Two-sided bounds for a Dirac particle in the Deutsch potential

In the continuum in two dimensions (ħ = c = 1, unit mass), the radial Dirac equations are G′ + κG/r = (1 + E − V)F and F′ − κF/r = (1 − E + V)G, with V = −0.4(1 − e^(−4r))/r. Bound the lowest level above −1 for κ = −1/2, κ = −3/2 and κ = 1/2. Errors are relative to the binding energy 1 − E.

Bounds are rounded outwards (lower ones down, upper ones up). Errors come from the printed numbers.

Eliminating F shows that Q = ∫[(G′ + κG/r)²/(1 + E − V) + (1 − E + V)G²] dr vanishes on an eigenfunction. Its denominator is positive for E > −1, as V ≤ 0. Completing the square with any guess y(r) for −F/G gives Q ≥ ∫(1 + y²)(L − E)G² dr, where L = V + (1 − y² + y′ − 2κy/r)/(1 + y²). So E ≥ inf L. Since Q falls as E rises, any G with Q < 0 at a trial energy under 1 puts a level below it (Talman's minimax). Averages are taken in G². From a simple start, and with coefficients from convex optimization, each step adds the term that does best and can be rounded and proved in interval arithmetic, with near ties going to the shorter formula. A few of the others, picked by rank, are compared with it, using unrounded and uncertified optima. The tables give L at a few radii, the lower bound's error, and the time to round and prove it. Errors are measured from the middle of a validated node count's interval.

Take κ = −1/2. As V ≥ −0.4/r, E ≥ √(1 − (0.4/0.5)²) ≥ 0.600 (96%).
1. With y = 0.3, L = V + (0.91 + 0.3/r)/1.09 ≥ 0.687, tightest at r ≈ 0.60.
2. Adding e^(−2r) removes 91% of the error. That gain would be 90% as large with r/√(1 + r²) and 38% with r/(25 + r²). With y = 0.29 − 0.256e^(−2r), y′ + y/r = 0.29/r + 0.256(2 − 1/r)e^(−2r) and L ≥ 0.7864, tightest at r ≈ 0.28 and 1.4.
3. Adding r/(0.5 + r) removes 59% of the error. That gain would be 67% as large with r e^(−r) and 24% with r e^(−20r). With y = 0.15 − 0.13e^(−2r) + 0.1874r/(0.5 + r), y′ + y/r = 0.15/r + 0.13(2 − 1/r)e^(−2r) + 0.7496(1 + r)/(1 + 2r)² and L ≥ 0.7921, tightest at r ≈ 0.36 and 2.2.
4. Adding r/√(0.25 + r²) removes 87% of the error. That gain would be 87% as large with r/(0.25 + r²) and 44% with r/(0.2 + r). With y = 0.08 − 0.0762e^(−2r) + 0.2045r/(0.5 + r) + 0.05295r/√(0.25 + r²), y′ + y/r = 0.08/r + 0.0762(2 − 1/r)e^(−2r) + 0.818(1 + r)/(1 + 2r)² + 0.2118(1 + 2r²)/(1 + 4r²)^(3/2) and L ≥ 0.79552, tightest at r ≈ 0.69, 1.9 and ∞.
A node count gives 0.7960086 < E < 0.7960087.
step | L(0.1) | L(0.63) | L(1.5) | L(2.9) | L(6) | error | time
1 | 2.268 | 0.688 | 0.752 | 0.792 | 0.814 | 53% | 20 ms
2 | 0.8838 | 0.7941 | 0.7865 | 0.8011 | 0.8228 | 4.7% | 80 ms
3 | 0.8845 | 0.7960 | 0.7935 | 0.7928 | 0.7952 | 1.9% | 0.2 s
4 | 0.79872 | 0.79556 | 0.79562 | 0.79601 | 0.79675 | 0.24% | 0.4 s
G = √r e^(−0.55r) has ⟨V⟩ = −88/255 ≈ −0.345098 and ⟨0.55²/(1.7979 − V)⟩ ≈ 0.142908, whose sum is below −0.2021, so E ≤ 0.7979 (0.93%). G = √r e^(−0.586√(r² + 0.09)) has ⟨V⟩ ≈ −0.35149419 and ⟨(0.586r/√(0.09 + r²))²/(1.796079 − V)⟩ ≈ 0.14757275, whose sum is below −0.203921, so E ≤ 0.796079 (0.034%). The Schrödinger equation gives about 0.80041, rest mass included, which these bounds exclude even without the node count.

Take κ = −3/2. As V ≥ −0.4/r, E ≥ √(1 − (0.4/1.5)²) ≥ 0.96378 (0.42%).
1. With y = 0.1358, L = V + (0.98155836 + 0.4074/r)/1.01844164 ≥ 0.96378, tightest at r = ∞.
2. Adding r/√(0.04 + r²) removes 20% of the error. That gain would be 49% as large with e^(−r). The constant drops out. With y = 0.13571r/√(0.04 + r²), y′ + 3y/r = 0.67855(4 + 75r²)/(1 + 25r²)^(3/2) and L ≥ 0.96381, tightest at r ≈ 2.3.
A node count gives 0.96393110 < E < 0.96393111.
step | L(1) | L(3.7) | L(6.7) | L(11) | L(20) | error | time
1 | 0.97113 | 0.96379 | 0.96379 | 0.96379 | 0.96379 | 0.42% | 20 ms
2 | 0.96983 | 0.96383 | 0.96382 | 0.96382 | 0.96382 | 0.34% | 80 ms
G = r^(3/2) e^(−0.27r) has ⟨V⟩ ≈ −0.07187884 and ⟨0.27²/(1.96395 − V)⟩ ≈ 0.03582788, whose sum is below −0.03605, so E ≤ 0.96395 (0.052%). G = r^1.47 e^(−0.269r) has ⟨V⟩ ≈ −0.073058663 and ⟨(0.03/r + 0.269)²/(1.9639335 − V)⟩ ≈ 0.036992135, whose sum is below −0.0360665, so E ≤ 0.9639335 (0.0066%).

Take κ = 1/2.
1. With y = −0.56/r + 0.09, y′ − y/r = 1.12/r² − 0.09/r and L ≥ 0.9412, tightest at r ≈ 3.3.
2. Adding r/(1 + r) removes 97% of the error. That gain would be 92% as large with 1/(0.2 + r). With y = −0.5619/r − 0.284 + 0.4288r/(1 + r), y′ − y/r = 1.1238/r² + 0.284/r − 0.4288r/(1 + r)² and L ≥ 0.9589, tightest at r ≈ 3.2 and ∞.
3. Adding 1/(2 + r) removes 92% of the error. That gain would be 90% as large with r/(5 + r). With y = −0.5618/r − 0.363 + 0.50683r/(1 + r) + 0.0906/(2 + r), y′ − y/r = 1.1236/r² + 0.363/r − 0.50683r/(1 + r)² − 0.1812(1 + r)/(r(2 + r)²) and L ≥ 0.959439, tightest at r ≈ 1.5 and 10.
A node count gives 0.9594876 < E < 0.9594877.
step | L(0.9) | L(3) | L(5.8) | L(9.8) | L(20) | error | time
1 | 1.1258 | 0.9417 | 0.9487 | 0.9595 | 0.9706 | 45% | 50 ms
2 | 0.96934 | 0.95891 | 0.95916 | 0.95928 | 0.95921 | 1.5% | 0.2 s
3 | 0.960168 | 0.959450 | 0.959441 | 0.959440 | 0.959443 | 0.12% | 0.5 s
G = r^(3/2) e^(−0.32r) has ⟨V⟩ = −31136/365835 ≈ −0.0851094 and ⟨(2/r − 0.32)²/(1.95991 − V)⟩ ≈ 0.0450164, whose sum is below −0.04009, so E ≤ 0.95991 (1.0%). G = r^1.31 e^(−0.281r) has ⟨V⟩ ≈ −0.08544604 and ⟨(1.81/r − 0.281)²/(1.959513 − V)⟩ ≈ 0.04495866, whose sum is below −0.040487, so E ≤ 0.959513 (0.063%).

Without the node counts, the best bounds above put E(−3/2) − E(−1/2) between 0.16773 and 0.16842, and E(1/2) − E(−3/2) between −0.00450 and −0.00429, which fixes the sign of this spin–orbit splitting.